Using the spin of an open shell in a 2-RDM bound: 6 electrons in 7 orbitals of MgSe at 3.05 Å

MgSe, with its nuclei 3.05 Å apart along z. We keep 6 electrons in 7 localized ROHF/def2-TZVP orbitals of the triplet, and freeze the other 40. Filled in the mean field: 1 = σ(Mg–Se), 2 = px(Se). Half filled: 3 = py(Se), 4 = s(Mg). Empty: 5 = py(Mg), 6 = px(Mg), 7 = σ*(Mg–Se).

H = Σ h_pq E_pq + ½ Σ (pq|rs)(E_pq E_rs − δ_qr E_ps), where E_pq = a_p†a_q + b_p†b_q, and a and b annihilate up and down electrons. Our bounds are for this finite model, defined by these rounded integrals, with h_pq = h_qp, (pq|rs) = (qp|rs) = (rs|pq) and all others zero. Repulsion integrals under 3 were replaced by their mean field. All energies are in millihartree.
h11 = −1949, h22 = −1836, h33 = −1857, h44 = −1145, h55 = −1028, h66 = −1034, h77 = −1263, h14 = 192, h17 = 159, h26 = 90, h35 = 69, h47 = −223
(11|11) = 400, (11|22) = 330, (11|33) = 334, (11|44) = 201, (11|55) = 201, (11|66) = 202, (11|77) = 280, (22|22) = 397, (22|33) = 360, (22|44) = 159, (22|55) = 155, (22|66) = 162, (22|77) = 228, (33|33) = 415, (33|44) = 159, (33|55) = 159, (33|66) = 157, (33|77) = 230, (44|44) = 290, (44|55) = 246, (44|66) = 245, (44|77) = 229, (55|55) = 256, (55|66) = 226, (55|77) = 219, (66|66) = 254, (66|77) = 220, (77|77) = 254
(12|12) = 28, (13|13) = 27, (14|14) = 30, (15|15) = 11, (16|16) = 11, (17|17) = 49, (23|23) = 22, (24|24) = 3, (26|26) = 9, (27|27) = 7, (34|34) = 3, (35|35) = 6, (37|37) = 7, (45|45) = 43, (46|46) = 43, (47|47) = 36, (56|56) = 14, (57|57) = 17, (67|67) = 17
(11|14) = −53, (11|17) = −31, (11|26) = −15, (11|35) = −11, (11|47) = 53, (22|14) = −58, (22|17) = −54, (22|26) = −36, (22|35) = −24, (22|47) = 50, (33|14) = −60, (33|17) = −57, (33|26) = −31, (33|35) = −31, (33|47) = 51, (44|14) = 29, (44|17) = 15, (44|26) = 8, (44|35) = 6, (44|47) = −28, (55|14) = 25, (55|17) = 29, (55|26) = 10, (55|35) = 10, (66|14) = 25, (66|17) = 28, (66|26) = 13, (66|35) = 7, (77|14) = −5, (77|17) = 9, (77|47) = 17
(12|16) = 4, (12|24) = −7, (12|27) = −7, (12|46) = 7, (12|67) = 9, (13|15) = 4, (13|34) = −7, (13|37) = −8, (13|45) = 6, (13|57) = 9, (14|17) = 28, (14|26) = 11, (14|35) = 9, (14|47) = −19, (15|37) = 4, (15|45) = 18, (15|57) = 11, (16|27) = 5, (16|46) = 18, (16|67) = 10, (17|26) = 15, (17|35) = 13, (17|47) = −6, (23|36) = −3, (24|27) = 4, (26|35) = 6, (26|47) = −5, (27|46) = 3, (27|67) = 3, (34|37) = 4, (35|47) = −4, (37|45) = 3, (45|57) = 10, (46|67) = 10

How cheaply can we narrow the window on the energy E of the lowest triplet, and how much comes from its spin alone? The variational 2-RDM (two-electron reduced density matrix) lower bound, or bootstrap, is a semidefinite program. Its unknowns are the one- and two-body moments (expectation values), and it minimizes ⟨H⟩ under conditions that the true state meets. The moments that it finds, the minimizer, need not be those of any state. They can be taken real, and averaged over spin rotations and the changes of orbitals' signs that leave H unchanged. For an open shell, averaging over rotations makes the program smaller but the bound weaker. We start with the sum rules ⟨N⟩ = 6, ⟨E_pq N⟩ = 6⟨E_pq⟩ and ⟨S²⟩ = 2, and with ⟨O†O⟩ ≥ 0 for every O that removes two electrons (the P condition), adds two (Q) or moves one (G). Our plan from the start is to take the state with Sz = S in place of the average over rotations. In the first step we compare that with some cheap conditions, and then we set a target for the gap. At each later step we try further conditions, going on to larger ones, up to a limit, if none gains much. We shortlist them by their results, and from that list keep the cheapest that meets the target, or else the cheapest that gains at least two thirds as much as the best.

For orbital 1, say, α1 = a1†a1, β1 = b1†b1, α1′ = 1 − α1, n1 = E11, m1 = 2 − n1, q1 = n1 − 1, S1 is its spin, and z1 and s1 project on zero and single occupation. A configuration lists the number of electrons in each orbital. The upper bound comes from a trial state, here the lowest triplet eigenvector, at −6343.802. Its main configurations, with their weights rounded down, are 2211000 95.0%, 1211001 1.3%, 1212000 0.91%, 0211002 0.53%, 1210200 0.35%, 1210020 0.33%. Numbers are computed in floating point unless they are called proved. Proved bounds are rounded outwards. Unproved energies and gains can be off by 1 in their last digit, as we round them so that they add up. Working uses the printed numbers, an expectation value given without working uses the unrounded moments, and a 0 may be a small number rounded.

Step 1. P, Q and G give −6351.649, which leaves a gap of 7.847. We show a few of the moments, rounded, in units of 10⁻⁴. We mostly pick ones that differ a lot from the trial state's, or that a test below depends on.
moment | meaning | trial state | minimizer
m2 | holes in px(Se) | 90 | 1978
q3 | excess electrons in py(Se) | −8 | 1070
q4 | excess electrons in s(Mg) | 35 | 525
s4 | s(Mg) singly occupied | 9765 | 9395
m2q3 | holes in px(Se) times excess electrons in py(Se) | −2 | 1367
S2·S4 | spin correlation of px(Se) and s(Mg) | −1 | 362
E71² | a pair from σ(Mg–Se) to σ*(Mg–Se) | −1416 | −2032
Against the trial state, the minimizer changes the terms of H that move no electrons by +13.26. Among the others, it saves most on moving a pair from σ(Mg–Se) to σ*(Mg–Se) (−3.02), then an electron from s(Mg) to σ*(Mg–Se) (−2.96), then an electron from σ(Mg–Se) to s(Mg) (−2.59).

In this step we search separately for inequalities that involve the total spin, and reserve up to two numbered tests for them, even if other kinds of test promise more. To find the other numbered tests, we scan thousands of simple inequalities at the minimizer, and pick a few that it breaks, favouring short ones with a large estimated gain.

(1) Let T = S1 + S4 + S7, the spin of σ(Mg–Se), s(Mg) and σ*(Mg–Se), and R = S − T. They must couple to spin 1, so T·S = ½(S² + T² − R²) is 0 if T² = 0, and otherwise has these ranges: T² = ¾, −½ to 1; T² = 2, −1 to 2; T² = 15/4, −3/2 to 5/2. So 4 T² − 3 T·S ≥ 0.
⟨T²⟩ = ⟨¾ s1 + ¾ s4 + ¾ s7 + 2 S1·S4 + 2 S1·S7 + 2 S4·S7⟩ = ¾(206) + ¾(9395) + ¾(115) + 2(−102) + 2(−38) + 2(−163) = 6681
⟨T·R⟩ = ⟨S1·S2 + S1·S3 + S1·S5 + S1·S6 + S2·S4 + S3·S4 + S4·S5 + S4·S6 + S2·S7 + S3·S7 + S5·S7 + S6·S7⟩ = 22 + 55 + 16 + 9 + 362 + 2104 + 5 + 12 + 15 + 11 + (−12) + (−14) = 2585
With T·S = T² + T·R, ⟨4 T² − 3 T·S⟩ = ⟨T² − 3 T·R⟩ = 6681 − 3(2585) = −1074, which is impossible. The trial state gives 123.

(2) X = α4 + β4 + α5 + β6 + β7 − 1 takes integer values, so X(X − 1) ≥ 0.
⟨½X(X − 1)⟩ = ⟨1 − α4 − β4 − α5 − β6 − β7 + α4β4 + α4α5 + β4α5 + α4β6 + β4β6 + α4β7 + β4β7 + α5β6 + α5β7 + β6β7⟩ = 10000 − 5262 − 5262 − 110 − 153 − 236 + 565 + 13 + 9 + 22 + 30 + 117 + 8 + 6 + 25 + 28 = −200, which is impossible. The trial state gives 41.

(3) X = m2 − q3, or 3 less the electrons in px(Se) and py(Se), takes integer values, so X² ≥ X.
⟨X⟩ = ⟨m2 − q3⟩ = 1978 − 1070 = 908
⟨X²⟩ = ⟨1 + m2 + 2 z2 − s3 − 2 m2q3⟩ = 10000 + 1978 + 2(26) − 8926 − 2(1367) = 370
⟨½X(X − 1)⟩ = ½(370) − ½(908) = −269, which is impossible. The trial state gives 15.2.

Erdahl's T1 condition is ⟨O†O + OO†⟩ ≥ 0 for any sum O of products of three annihilators. The three-body terms cancel. T2 is like T1, but for products of a creator followed by two annihilators. T2′ extends T2 by letting each of its two squares add its own single annihilators, on any of the same orbitals, to O. Braces limit O to some orbitals. Three sets in braces give the orbitals for each of O's three factors. We can ask that a few orbitals have a positive reduced density matrix, with only the electron numbers and spins that the other orbitals can complete. Its higher moments are new unknowns, shared with any other condition on those orbitals.
A condition's cost is its number of Lagrange multipliers: one for an equation or inequality, and r(r + 1)/2 for each spin block with r rows, which makes 3724 for P, Q and G. Its least eigenvalue is that of its matrix at the current minimizer, in the moments' units, with a row for each distinct product of operators. Its gain is the rise in the bound when we add it and solve again. A density matrix has a row for each allowed state. Higher moments are chosen to make the least eigenvalue as large as possible, even where kept conditions share them.
Instead of averaging over rotations, we can take the member |ψ⟩ of the multiplet with Sz = S. Its up and down moments are then separate unknowns, the sum rules say that N↑ − 4, N↓ − 2 and S₊ = Σ a_p†b_p annihilate it, and each block has one change in Sz instead of one spin.
To search for good orbitals for a type of condition, we estimate the gains of many choices, solve with up to three of the most promising, and list the best. Other candidates may just take the orbitals of a numbered test. In all we solve with 15 conditions, and list 10.
condition | cost | least eigenvalue | gain
(1) alone | 1 | – | 0.846
density matrix of {2,3} | 15 | −34 | 0.997
(3) for every choice of orbitals | 21 | – | 0.997
(1) for every choice of orbitals | 35 | – | 0.846
T2 on {1,4,7}†{4}{1,4,7} | 141 | −134 | 1.320
T1 on {1,4,6,7} | 220 | −121 | 0.948
T2′ on {1,4,7} | 606 | −181 | 1.905
density matrix of {4,5,6,7} | 878 | −3.4 | 1.274
density matrix of {1,4,6,7} | 878 | −4.1 | 3.127
P, Q and G for Sz = S | 10675 | – | 6.637
Taking Sz = S gains most in this table, but we put a low cap on the others' cost. Adding all of T1 instead would gain 2.582 at a cost of 6958. As planned, we take Sz = S from now on, and the gap falls to 1.210. We set a target of 0.15.

Step 2.
moment | meaning | trial state | minimizer
m2 | holes in px(Se) | 90 | 319
m2q3 | holes in px(Se) times excess electrons in py(Se) | −2 | 123
α2 − β2 | spin density of px(Se) | 15 | 226
α3 − β3 | spin density of py(Se) | 9947 | 9798
E41 | an electron from σ(Mg–Se) to s(Mg) | 979 | 959

The negative eigenvalues of the whole T1 matrix, over spin orbitals, add up to −473 in those units, with most weight on products of the orbitals 147 (10%), 146 (6%), 233 (5%) and 145 (5%). Those of T2 add up to −2905, led by 1†14 (2%), 4†14 (2%), 6†17 (2%) and 4†17 (2%).

(4) X = α3 + β3 − β2′ takes integer values, so X(X − 1) ≥ 0.
⟨½X(X − 1)⟩ = ⟨β2′ − β2′α3 − β2′β3 + α3β3⟩ = 273 − 242 − 151 + 107 = −13, which is impossible. The trial state gives 9.5.

(5) This tests the amplitude for moving an electron from py(Se) to py(Mg) with the T1 operators u = b2a3b3 and v = b2a3b5, writing (u,v) for ⟨u†v + vu†⟩.
(u,u) = ⟨β2α3β3 + β2′α3′β3′⟩ = ⟨β2′ − β2′α3 − β2′β3 + α3β3⟩ = 273 − 242 − 151 + 107 = −13, which is already impossible
(v,v) = ⟨β2α3β5 + β2′α3′β5′⟩ = ⟨β2′ − β2′α3 − β2′β5 + α3β5⟩ = 273 − 242 − 18 + 46 = 59
(u,v) = ⟨−b5†b3β2′ + b5†b3α3⟩ = −25 + 40 = 15
For O = 4u − v, (O,O) = 16(−13) + 59 − 8(15) = −269, which is impossible. The trial state gives 53. Mixing in 269/322 ≈ 84% of the trial state would repair it, so alone it can close at most that much of the gap.

Spin-resolved P, Q and G count only the part of O|ψ⟩ whose spin equals its Sz = M ≥ 0. With O′ = [S₊, O] and O″ = [S₊, O′], its squared norm is ⟨O†O⟩ − ⟨O′†O′⟩/(2M + 2) + ⟨O″†O″⟩/(2(2M + 2)(2M + 3)). A triangle inequality says that the probabilities of an occupation pattern on three spin orbitals and of its opposite have a nonnegative sum.
We solve with 15 conditions, and list 12.
condition | cost | least eigenvalue | gain
(5) alone | 1 | – | 0.090
density matrix of {2,3} | 26 | – | 0.042
T2 on {2,6}†{2}{2,6} | 78 | −5.1 | 0.001
T1 on {2,3,5} | 92 | −19 | 0.115
T2 on {3,5} | 116 | −5.0 | 0.001
density matrices of {1,4,7} and {2,3,5} | 436 | – | 0.263
T1 on {2,3}{2,3,6}{3,5,6} | 440 | −22 | 0.161
T1 on {2,3,5,6} | 620 | −22 | 0.164
all triangle inequalities | 1456 | −14 | 0.043
spin-resolved P | 1687 | −11 | 0.057
spin-resolved Q | 1687 | −4.1 | 0.027
spin-resolved G | 7301 | −34 | 0.261
We keep the density matrices of {1,4,7} and {2,3,5}, and the gap falls to 0.947.

Step 3.
moment | meaning | trial state | minimizer
m2 | holes in px(Se) | 90 | 274
m2q3 | holes in px(Se) times excess electrons in py(Se) | −2 | 95
α2 − β2 | spin density of px(Se) | 15 | 185
α3 − β3 | spin density of py(Se) | 9947 | 9822
E41 | an electron from σ(Mg–Se) to s(Mg) | 979 | 967

The negative eigenvalues of T1 add up to −373, led by 146 (9%), 147 (8%), 335 (5%) and 145 (4%). Those of T2 add up to −2263, led by 6†26 (2%), 6†17 (2%), 1†14 (2%) and 4†14 (2%).

(6) This tests the amplitude for moving an electron from px(Se) to px(Mg) with the T1 operators u = b2a3b3, v = a3b3b6 and w = b2a3b5.
(u,u) = ⟨β2α3β3 + β2′α3′β3′⟩ = ⟨β2′ − β2′α3 − β2′β3 + α3β3⟩ = 230 − 196 − 124 + 95 = 5
(v,v) = ⟨α3β3β6 + α3′β3′β6′⟩ = ⟨1 − α3 − β3 − β6 + α3β3 + α3β6 + β3β6⟩ = 10000 − 9957 − 135 − 102 + 95 + 97 + 18 = 16
(w,w) = ⟨β2α3β5 + β2′α3′β5′⟩ = ⟨β2′ − β2′α3 − β2′β5 + α3β5⟩ = 230 − 196 − 22 + 44 = 56
(u,v) = ⟨−b6†b2 + b6†b2α3 + b6†b2β3⟩ = −417 + 420 + 12 = 15
(u,w) = ⟨−b5†b3β2′ + b5†b3α3⟩ = −17 + 31 = 14
(v,w) = ⟨−b3†b6†b5b2⟩ = 0
For O = 7u − 4v − 2w, (O,O) = 49(5) + 16(16) + 4(56) − 56(15) − 28(14) + 16(0) = −507, which is impossible. The trial state gives 262.

(7) X = α3 + α6 − α2′ − β6 takes integer values, so X(X − 1) ≥ 0.
⟨½X(X − 1)⟩ = ⟨α2′ + β6 − α2′α3 − α2′α6 + α2′β6 + α3α6 − α3β6 − α6β6⟩ = −9, which is impossible. The trial state gives 5.9. So alone it can close at most 9/14.9 ≈ 60% of the gap.

We solve with 25 conditions, and list 12. From a long list like this one we also drop some at random, but never the best of all.
condition | cost | least eigenvalue | gain
(7) alone | 1 | – | 0.014
(7) for every choice of orbitals | 105 | – | 0.014
T2 on {2,6} | 116 | −5.1 | 0.001
T1 on {2,6}{3,5}{3,5} | 116 | −12 | 0.041
T1 on {2,3,5,6} | 620 | −12 | 0.045
spin-resolved P | 1687 | −15 | 0.044
spin-resolved Q | 1687 | −2.7 | 0.013
T1 on {1,2,4,6,7} | 2660 | −17 | 0.107
T2 on {2,3,5,6}†{2,3}{2,3,5,6} | 5112 | −13 | 0.048
spin-resolved G | 7301 | −31 | 0.189
T1 on {1,3,4,5,6,7} | 8610 | −22 | 0.228
T2′ on {1,4,5,7}†{1,3,4}{3,5,7} | 13266 | −20 | 0.132
We keep spin-resolved G, and the gap falls to 0.758.

Step 4.
moment | meaning | trial state | minimizer
m2 | holes in px(Se) | 90 | 250
q3 | excess electrons in py(Se) | −8 | 82
α2 − β2 | spin density of px(Se) | 15 | 161
α3 − β3 | spin density of py(Se) | 9947 | 9842
E41 | an electron from σ(Mg–Se) to s(Mg) | 979 | 971
Against the trial state, the minimizer changes the terms of H that move no electrons by +1.99. Among the others, it saves most on moving an electron from σ(Mg–Se) to s(Mg) (−0.43), then an electron from px(Se) to px(Mg) (−0.34), then an electron from s(Mg) to σ*(Mg–Se) (−0.31).

The negative eigenvalues of T1 add up to −257, led by 147 (11%), 146 (11%), 335 (6%) and 145 (6%). Those of T2 add up to −1478, led by 6†26 (2%), 6†17 (2%), 1†14 (2%) and 6†16 (2%).

(8) This tests the amplitude for moving two electrons from σ(Mg–Se) and s(Mg) to py(Se) and py(Mg) with the T1 operators u = a3b3a5, v = a3b4a7, w = b3a4a7 and x = b1a3a4.
(u,u) = ⟨α3β3α5 + α3′β3′α5′⟩ = ⟨1 − α3 − β3 − α5 + α3β3 + α3α5 + β3α5⟩ = 15
(v,v) = ⟨α3β4α7 + α3′β4′α7′⟩ = ⟨1 − α3 − β4 − α7 + α3β4 + α3α7 + β4α7⟩ = 108
(w,w) = ⟨β3α4α7 + β3′α4′α7′⟩ = ⟨1 − β3 − α4 − α7 + β3α4 + β3α7 + α4α7⟩ = 65
(x,x) = ⟨β1α3α4 + β1′α3′α4′⟩ = ⟨β1′ − β1′α3 − β1′α4 + α3α4⟩ = 9555
(u,v) = ⟨a7†b4†b3a5⟩ = −20
(u,w) = ⟨−a4†a7†a5a3⟩ = −6
(u,x) = ⟨−a5†b3†b1a4⟩ = 424
(v,w) = ⟨−a3†b4†b3a4⟩ = 7
(v,x) = ⟨−a7†b4†b1a4⟩ = −746
(w,x) = ⟨−a7†b3†b1a3⟩ = −296
For O = 14u − 4v − 3w − x, (O,O) = 196(15) + 16(108) + 9(65) + 9555 − 112(−20) − 84(−6) − 28(424) + 24(7) + 8(−746) + 6(−296) = −1896, which is impossible. The trial state gives 1075. So alone it can close at most 1896/2971 ≈ 64% of the gap.

condition | cost | least eigenvalue | gain
(8) alone | 1 | – | 0.011
T1 on {3}{3,4}{1,5,7} | 168 | −8.9 | 0.011
density matrices of all pairs | 546 | – | 0.006
density matrices of {1,2,6}, {2,3,6}, {2,4,6} and {2,5,6} | 872 | – | 0.050
spin-resolved P | 1687 | −5.7 | 0.026
spin-resolved Q | 1687 | −2.1 | 0.009
T1 on {1,3,4,5,6,7} | 8610 | −15 | 0.176
T1 on {1,2,3,7}{1,2,3,4,7}{1,2,3,5,6,7} | 14040 | −14 | 0.178
all of T1 | 23016 | −20 | 0.422
T2 on {1,2,4,6,7}†{1,2,4,7}{1,2,4,6,7} | 31620 | −17 | 0.229
We keep all of T1, and the gap falls to 0.336.

Step 5.
moment | meaning | trial state | minimizer
m2 | holes in px(Se) | 90 | 202
q3 | excess electrons in py(Se) | −8 | 72
α2 − β2 | spin density of px(Se) | 15 | 120
α3 − β3 | spin density of py(Se) | 9947 | 9860
E41 | an electron from σ(Mg–Se) to s(Mg) | 979 | 983

The negative eigenvalues of T2 add up to −328, led by 6†26 (4%), 1†14 (3%), 4†14 (2%) and 6†16 (2%).

condition | cost | least eigenvalue | gain
density matrices of all pairs | 546 | – | 0.002
spin-resolved Q | 1687 | −0.07 | 0.001
spin-resolved P | 1687 | −2.1 | 0.006
T2 on {1,2,4,6,7}†{1,4,6,7}{1,2,4,6,7} | 31620 | −7.8 | 0.071
T2 on {1,2,4,6,7}†{1,2,4,7}{1,2,4,6,7} | 31620 | −7.8 | 0.066
T2 on {1,2,4,6,7} | 33350 | −8.1 | 0.074
T2 on {1,2,4,5,6,7}†{1,4,6,7}{1,2,3,4,6,7} | 83592 | −7.9 | 0.080
We keep T2 on {1,2,4,6,7}†{1,4,6,7}{1,2,4,6,7}, and the gap falls to 0.265.

Step 6.
moment | meaning | trial state | minimizer
m2 | holes in px(Se) | 90 | 207
q3 | excess electrons in py(Se) | −8 | 82
α2 − β2 | spin density of px(Se) | 15 | 127
α3 − β3 | spin density of py(Se) | 9947 | 9850
E41 | an electron from σ(Mg–Se) to s(Mg) | 979 | 980

The negative eigenvalues of T2 add up to −188, led by 5†35 (4%), 5†15 (3%), 5†45 (3%) and 1†14 (2%).

condition | cost | least eigenvalue | gain
density matrices of all pairs | 546 | – | 0.000
spin-resolved Q | 1687 | −0.06 | 0.001
spin-resolved P | 1687 | −0.82 | 0.004
T2′ on {1,3,4,5,7}†{1,3,5}{1,3,4,7} | 26250 | −8.5 | 0.048
T2 on {1,3,4,5,7} | 33350 | −6.9 | 0.046
We keep T2′ on {1,3,4,5,7}†{1,3,5}{1,3,4,7}, and the gap falls to 0.217.

We stop here, at our limit of six steps.

The bound falls short of the target. All three spin-resolved conditions, in place of our additions, would leave 0.907. Leaving out each addition in turn would lose 0.008, 0.029, 0.121, 0.070 and 0.048. For comparison, P, Q and G for Sz = S would leave 0.448 with all of T1 at a cost of 23016, or 0.014 with all of T2′ at a cost of 276276.

For the conditions that we kept, the Lagrange multipliers write H as a constant plus terms with nonnegative expectation values (a sum-of-squares certificate, too long to print). Rounding them and the trial state, checking in exact arithmetic and rounding the result outwards proves −6344.020 ≤ E ≤ −6343.801.
Evaluating the certificate in the trial state shows where the remaining gap is, rounded so as to add up: 0.007 in P, 0.012 in Q, 0.008 in G, 0.010 in the density matrices of {1,4,7} and {2,3,5}, 0.075 in spin-resolved G, 0.056 in all of T1, 0.031 in T2 on {1,2,4,6,7}†{1,4,6,7}{1,2,4,6,7} and 0.018 in T2′ on {1,3,4,5,7}†{1,3,5}{1,3,4,7}.